Bounds on the charge gap of an acyclic C₁₀H₁₂ non-Kekulé diradical in the Hubbard model

The molecule is C₁₀H₁₂, with the SMILES [CH2]C=CC(C=C[CH2])=CC=C. Its 10 carbons, numbered in that order, have one π orbital each, and the nine bonds are 1–2–…–7, 8–9–10 and 4–8. The Hamiltonian is H = −t Σ hᵢⱼ + U Σ nᵢ↑nᵢ↓, where hᵢⱼ = Σσ (c†ᵢσ cⱼσ + h.c.) hops along a bond. Here t = 1 and U = 4, so energies are in units of t.

E(N) is the lowest energy of this finite lattice model with N π electrons and any spin. We bound Δ = E(11) + E(9) − 2E(10), the model's ionization energy less its electron affinity.

Bounds are rounded outwards (lower ones down, upper ones up). Differences and percentages come from the printed numbers.

The Hückel levels are ±2.0743, ±1.4142 (twice), ±0.8350 and 0 (twice), so 10 free electrons leave an open shell, with two in the two orbitals at 0. The graph is bipartite, so particle–hole symmetry gives E(11) = E(9) + 4.

energy | N = 9 | N = 10 | N = 11 | second difference
free electrons | −11.4754 | −11.4754 | −11.4754 | 0.0000
least interaction energy | 0 | 0 | 4 | 4
best determinant found (upper bounds) | −5.064 | −4.222 | −1.064 | 2.316
Lanczos vector (upper bounds) | −6.323 | −5.193 | −2.323 | 1.740

The Lanczos vectors have spins 1/2, 1 and 1/2. To prove Δ > 0, lower bounds on E(9) and E(11) must add up to more than 2×(−5.193) = −10.386. For each N we minimize ⟨H⟩ over moments for which ⟨A†B⟩ is a positive semidefinite matrix and ⟨A†(Σnᵢ − N)⟩ = 0, averaging over the six permutations of the atoms that preserve H, and verify the dual solution in interval arithmetic. For N = 9 and 11 every multiplet has a member with total Sᶻ = ½, so that is fixed too. Rung 0 draws A and B from 1, cᵢσ, nᵢ, nᵢ↑nᵢ↓, cᵢ↑cᵢ↓ and the spins Sᵢ, and each later rung adds a family, all together with adjoints, spin-rotated images and i ↔ j.

rung | added | most moments | seconds | E(9) ≥ | E(10) ≥ | E(11) ≥ | Δ ≥ | Δ ≤
0 | – | 159 | 0.4 | −11.476 | −11.476 | −7.476 | −8.566 | 14.306
1 | nᵢ↓cᵢ↑ on the 10 atoms | 225 | 0.4 | −7.417 | −6.140 | −3.417 | −0.448 | 3.634
2 | Sᶻᵢcⱼ↑ + S⁻ᵢcⱼ↓ on the 9 bonds | 414 | 1.3 | −6.857 | −5.599 | −2.857 | 0.672 | 2.552
3 | Sᶻᵢcₖ↑ + S⁻ᵢcₖ↓ on the 9 pairs i, k two bonds apart | 696 | 4.4 | −6.699 | −5.401 | −2.699 | 0.988 | 2.156
4 | c†ᵢσ cⱼσ′ and cᵢσ cⱼσ′ on the 9 bonds | 923 | 7.4 | −6.685 | −5.400 | −2.685 | 1.016 | 2.154
5 | nᵢcⱼ↑ on the 9 bonds | 1248 | 15 | −6.604 | −5.389 | −2.604 | 1.178 | 2.132
6 | c†ⱼ↓cᵢ↑cᵢ↓ on the 9 bonds | 1649 | 29 | −6.522 | −5.340 | −2.522 | 1.342 | 2.034
7 | the spin-½ parts of c†cc, one factor per atom, on the 9 connected triples | 3052 | 170 | −6.434 | −5.293 | −2.434 | 1.518 | 1.940

Rung 2 is the first to prove Δ > 0. By the last, 10 electrons are favoured over both 9 and 11 for every chemical potential between −5.193 + 6.434 = 1.241 and −2.434 + 5.193 = 2.759. Rung 3 shows that the determinants' 2.316 is too high. The last brackets on the three energies are 0.111, 0.100 and 0.111 wide, which makes that on Δ 0.422 wide, or 24% of the trial states' |Δ|.

Rung 6 gives these bounds when it is told less about the sector.

rung 6 with | E(9) ≥ | E(10) ≥ | E(11) ≥ | Δ ≥ | Δ ≤
no condition on Sᶻ | −6.547 | −5.340 | −2.547 | 1.292 | 2.034
only ⟨Σnᵢ⟩ = N | −6.547 | −5.340 | −2.547 | 1.292 | 2.034

These are some of the last rung's uncertified moments, with the symmetry-averaged trial states' in brackets.

moment | N = 9 | N = 10 | N = 11
⟨n₁⟩ | 0.929 (0.931) | 1.000 (1.000) | 1.071 (1.069)
⟨n₂⟩ | 0.926 (0.928) | 1.000 (1.000) | 1.074 (1.072)
⟨n₃⟩ | 0.864 (0.858) | 1.000 (1.000) | 1.136 (1.142)
⟨n₄⟩ | 0.845 (0.849) | 1.000 (1.000) | 1.155 (1.151)
Σ⟨nᵢ↑nᵢ↓⟩ | 0.692 (0.719) | 0.893 (0.897) | 1.692 (1.718)

For other values of U rung 6 gives:

U | E(9) | E(10) | E(11) | Δ ≥ | trial Δ | Δ ≤
1 | [−9.701, −9.672] | [−9.380, −9.334] | [−8.701, −8.672] | 0.266 | 0.324 | 0.416
2 | [−8.335, −8.246] | [−7.687, −7.590] | [−6.335, −6.246] | 0.510 | 0.688 | 0.882
8 | [−4.783, −4.527] | [−3.074, −2.973] | [3.217, 3.473] | 4.380 | 4.892 | 5.094
16 | [−3.527, −3.356] | [−1.599, −1.550] | [12.473, 12.644] | 12.046 | 12.388 | 12.486